Finite-size gap criteria for a 4-state chain with a matrix-product ground state

On an infinite chain with the states |0⟩, |1⟩, |2⟩, |3⟩, Ω has amplitudes ⋯A(s₁)A(s₂)⋯, where
A(0) = [[1,−2], [1,1]]
A(1) = [[1,0], [1,1]]
A(2) = [[0,1], [0,−1]]
A(3) = [[0,0], [1,2]]
In H = Σhᵢ, each h projects 2 adjacent sites on the kernel of their density matrix in Ω. Bound the bulk gap Δ.

All bounds are rounded outwards (lower ones down, upper ones up). The percentage width comes from the printed bounds, as does the percentage after “at least”, which is rounded down.

The entries of A(s₁)A(s₂) give the 2-site states that occur in Ω:
(1,1): −|00⟩ − |01⟩ − 2|03⟩ + |10⟩ + |11⟩ + |20⟩ + |21⟩ + |23⟩
(1,2): −4|00⟩ − 2|01⟩ + 3|02⟩ − 4|03⟩ − 2|10⟩ + |12⟩ + |20⟩ + |21⟩ − |22⟩ + 2|23⟩
(2,1): 2|00⟩ + 2|01⟩ + |03⟩ + 2|10⟩ + 2|11⟩ + |13⟩ − |20⟩ − |21⟩ − |23⟩ + 3|30⟩ + 3|31⟩ + 2|33⟩
(2,2): −|00⟩ + |01⟩ + 2|03⟩ − |10⟩ + |11⟩ + 2|13⟩ − |20⟩ − |21⟩ + |22⟩ − 2|23⟩ + 2|31⟩ − |32⟩ + 4|33⟩
They span 4 of 16 dimensions. Products of length 1 span all 2×2 matrices and 2 sites have exactly 4 zero-energy states. So on any longer stretch those differ only by their end indices, and Ω is the infinite chain's only one. The range of h is the orthogonal complement, spanned by these vectors:
|20⟩ − |21⟩
|12⟩ + |22⟩ + |32⟩
|20⟩ − |22⟩ − |23⟩
|00⟩ − |01⟩ − |10⟩ + |11⟩
|02⟩ + |10⟩ − |20⟩ − |30⟩
|11⟩ + |12⟩ − |20⟩ − |31⟩
|00⟩ + |02⟩ + |21⟩ − |31⟩ + |33⟩
|11⟩ − |21⟩ − |22⟩ − |30⟩ + |32⟩
|00⟩ − |03⟩ + |12⟩ + |13⟩ − |20⟩ − |30⟩
|01⟩ − |03⟩ − |12⟩ + |13⟩ − |20⟩ − |31⟩
|01⟩ − |10⟩ + |11⟩ − |12⟩ − |13⟩ + |20⟩
|03⟩ − |10⟩ + |11⟩ + |20⟩ + |21⟩ + |31⟩ − |33⟩

H² is H plus anticommutators, and only those of overlapping terms can be negative. Projectors obey {h₁,h₂} ≥ −c(h₁ + h₂), where c² is the largest eigenvalue x < 1 of h₁h₂. Its distinct blocks with such an x above 0:
On the 64 states connected to |000⟩ h₁ and h₂ have ranks 48 and 48; x = 0.652
So c ≤ 0.808: H² ≥ (1 − 2c)H has coefficient −0.616 and fails.

Finite-size criteria. Let εₘ be the least nonzero level of m consecutive terms. Here ε₄ ≥ 0.0854, so for weights wⱼ the translates of (Σwⱼhⱼ)² sum to at least ε₄(Σwⱼ)²H/4, by Cauchy–Schwarz. That sum counts the products of terms n apart with weight qₙ = Σwⱼwⱼ₊ₙ. Compared with q₁H², it lacks only products of commuting terms, which are ≥ 0, and h² = h bounds its excess.
Knabe's flat weights: w = (1, 1, 1, 1), q = (4, 3, 2, 1), so 3H² + H ≥ (4²/4)·0.0854H, which is empty unless ε₄ > 1/4.
Gosset and Mozgunov's j(m + 1 − j): w = (2, 3, 3, 2), q = (26, 21, 12, 4), so 21H² + 5H ≥ (10²/4)·0.0854H, which is empty unless ε₄ > 1/5.

The transfer map E(X) = ΣA(s)XA(s)ᵀ is [[2,−2,−2,5], [2,2,−2,−3], [2,−2,2,−3], [3,4,4,7]] on X₁₁,X₁₂,X₂₁,X₂₂. From (x − 4)(x³ − 9x² + 31x − 220) = 0 its top eigenvalue is λ = 8.421, with left eigenvector L = [[1,0.4770], [0.4770,1.504]] and right R = [[1,−0.1712], [−0.1712,1.147]]. The next in modulus is 5.11e^(±0.48πi), so the correlation length is 2.00.

One site has density matrix [[0.367,0.182,−0.106,0.115], [0.182,0.209,−0.051,0.208], [−0.106,−0.051,0.082,−0.101], [0.115,0.208,−0.101,0.342]]. A single mode Σₓe^(ikx)(Oₓ − ⟨O⟩)Ω is orthogonal to Ω, so Δ is at most its energy f/S, where f and S are the Fourier sums over all x of ⟨O₀†HOₓ⟩ and of the connected Cₓ = ⟨O₀†Oₓ⟩. Cₓ and S come from unrounded values. The 9 best distinct bounds from the |s⟩⟨t|, with k the best multiple of π/2 or π/3 for each O:
O | ⟨O⟩ | C₀, C₁, C₂ | f | k | S | Δ ≤
|0⟩⟨0| | 0.367 | 0.232, 0.0325, −0.0320 | 0.239 − 0.00185 cos k | π/2 | 0.328 | 0.729
|0⟩⟨1| | 0.182 | 0.176, 0.0131, 0.00615 | 0.1896 − 0.005709 cos k | 0 | 0.2302 | 0.799
|0⟩⟨2| | −0.106 | 0.0711, −0.00286, −0.00901 | 0.06472 − 0.01047 cos k | π/2 | 0.1014 | 0.639
|0⟩⟨3| | 0.115 | 0.329, −0.00714, 0.00926 | 0.3048 − 0.03209 cos k | 0 | 0.3882 | 0.703
|1⟩⟨1| | 0.209 | 0.165, 0.00845, −0.0131 | 0.229 + 0.0168 cos k | π/2 | 0.205 | 1.12
|3⟩⟨0| | 0.115 | 0.354, −0.00714, 0.00926 | 0.370 − 0.0248 cos k | 0 | 0.413 | 0.836
|3⟩⟨1| | 0.208 | 0.165, 0.00806, −0.0156 | 0.1771 + 0.007084 cos k | π/2 | 0.2095 | 0.846
|3⟩⟨2| | −0.101 | 0.0722, 0.00179, −0.00879 | 0.07654 − 0.002080 cos k | π/2 | 0.09447 | 0.811
|3⟩⟨3| | 0.342 | 0.225, 0.0455, −0.0156 | 0.2424 + 0.04730 cos k | π/3 | 0.3168 | 0.840
Optimizing a plane wave of one tensor B that replaces the A's on 1, 2, 3, 4 sites (12, 48, 192, 768 parameters, 4 s) gives Δ ≤ 0.0663, 0.0590, 0.0579, 0.0576 at k = 23π/48, 23π/48, 23π/48, 11π/24.

The lower bounds from each length follow, but no length makes a finite-size criterion positive. A semidefinite program also finds a γ for which H² − γH splits into positive m-term pieces and positive distant products, so Δ ≥ γ.
m | largest matrix | εₘ ≥ | unknowns in the program | γ | seconds
2 | 64 | 0.1928 | 78 | fails (≈ −0.15) | 0.05
3 | 256 | 0.1143 | 1830 | 0.0225 | 5
4 | 1024 | 0.0854 | – | not run | 1

So 0.0225 ≤ Δ ≤ 0.0576, a width of 61% of the upper bound. The level ε₄ exceeds Δ by at least 48%.

Multiplying A(3) by t and rebuilding h gives these brackets, from γ on 3 terms and B on 3 sites:
t | correlation length | Δ
1/3 | 3.72 | 0 to 0.0153
1/2 | 3.29 | 0 to 0.0240
1 | 2.00 | 0.0225 to 0.0579
2 | 0.816 | 0.0927 to 0.107
3 | 0.512 | 0.125 to 0.129